Two equal rooms joined by two doors

The hard box 0 < x < 8, 0 < y < 7 has a thin hard wall at x = 4, open for 0 < y < 2 and 3 < y < 7. Bound the lowest levels of the continuum −∇².

Bounds, including those on the lowest level's shift, are rounded outwards (lower ones down, upper ones up). Gaps and the shift come from the printed numbers.

Without the wall, the first levels are 113π²/3136 = 0.3556 and 65π²/784 = 0.8183. With the doors shut, the first is 65π²/784 = 0.8183. At energy E, the mode sin qy with q = mπ/7 has κ = √(q² − E), and with unit value at the wall and zero at both ends, its slope drops there by D = 2κ coth 4κ.

Weinstein's method lowers the levels by relaxing ψ = 0 on the wall to the single condition ∫gψ dy = 0. Take g = 3 on (2, 2.25), 2 on (2.25, 2.75) and 6 on (2.75, 3), so that G = ∫g sin qy dy = [3 cos(2q) − cos(9q/4) + 4 cos(11q/4) − 6 cos(3q)]/q. At E = 0.517:

m | κ | D | G | G²/D ≤
1 | 0.56176i | −0.9016 | 2.951 | −9.658
2 | 0.5373 | 1.1042 | 2.2781 | 4.700
3 | 1.138 | 2.277 | −1.0065 | 0.445
4 | 1.645 | 3.290 | −2.7464 | 2.293
5 | 2.1257 | 4.251 | −1.082 | 0.276
6 | 2.595 | 5.1900 | 1.47289 | 0.418
7 | 3.058 | 6.116 | 1.739 | 0.495
8 | 3.5177 | 7.035 | −0.049 | 0.001
9 | 3.9747 | 7.949 | −1.159 | 0.169
10 | 4.430 | 8.860 | −0.393 | 0.018

The later terms add at most 0.754, for a total of at most −0.089. A negative total means that the constraint removes the one level below E, so λ₁ ≥ 0.517. From above, let ψ solve −∇²ψ = Eψ in each room. Across the doors it is piecewise linear, with 0 at the ends and 1 at 1, 1 at 1.5, 4 at 3.5 and 6 at 5. Its transform is F = [sin(q) + 2 sin(3q/2) − 2 sin(2q) − 8 sin(3q) + 20/3 sin(7q/2) + 13/3 sin(5q)]/q². At E = 0.537:

m | κ | D | F | F²D ≤
1 | 0.57929i | −1.0715 | 11.7782 | −148.6
2 | 0.5183 | 1.070 | −8.581 | 78.8
3 | 1.1295 | 2.260 | 1.863 | 7.9
4 | 1.639 | 3.278 | 3.365 | 37.2
5 | 2.121 | 4.242 | 0.250 | 0.3
6 | 2.591 | 5.182 | −0.549 | 1.6
7 | 3.055 | 6.110 | −0.878 | 4.8
8 | 3.515 | 7.030 | 0.066 | 0.1
9 | 3.972 | 7.944 | 0.686 | 3.8
10 | 4.428 | 8.856 | −0.452 | 1.9

The later terms add at most 10.8, for a total of at most −1.4. This has the sign of ∫|∇ψ|² − Eψ², so λ₁ ≤ 0.537. With several functions of each kind the sums become matrices, whose negative eigenvalues count the levels. The first row below starts afresh, with a constant g on each piece of wall and a single hat function in each door, and later rows subdivide these, most finely near the wall's tips. Levels that the first row already fixes to within 0.05% are left out.

functions g, ψ | λ₁ | λ₃ | λ₅ | λ₁'s gap/shift | time
1, 2 | 0.510 to 0.573 | 1.097 to 1.157 | 1.794 to 1.857 | 21% | 0.1 s
4, 6 | 0.518 to 0.531 | 1.112 to 1.134 | 1.800 to 1.820 | 4.4% | 0.2 s
8, 13 | 0.5210 to 0.5239 | 1.115 to 1.120 | 1.805 to 1.810 | 0.98% | 0.3 s
18, 27 | 0.52203 to 0.52233 | 1.116 to 1.117 | 1.806 to 1.808 | 0.10% | 0.4 s

The shift of λ₁ from the shut room is 0.2959 to 0.2963, and the table divides by the first. This shift is also the splitting from the lowest odd state, since that ignores the doors.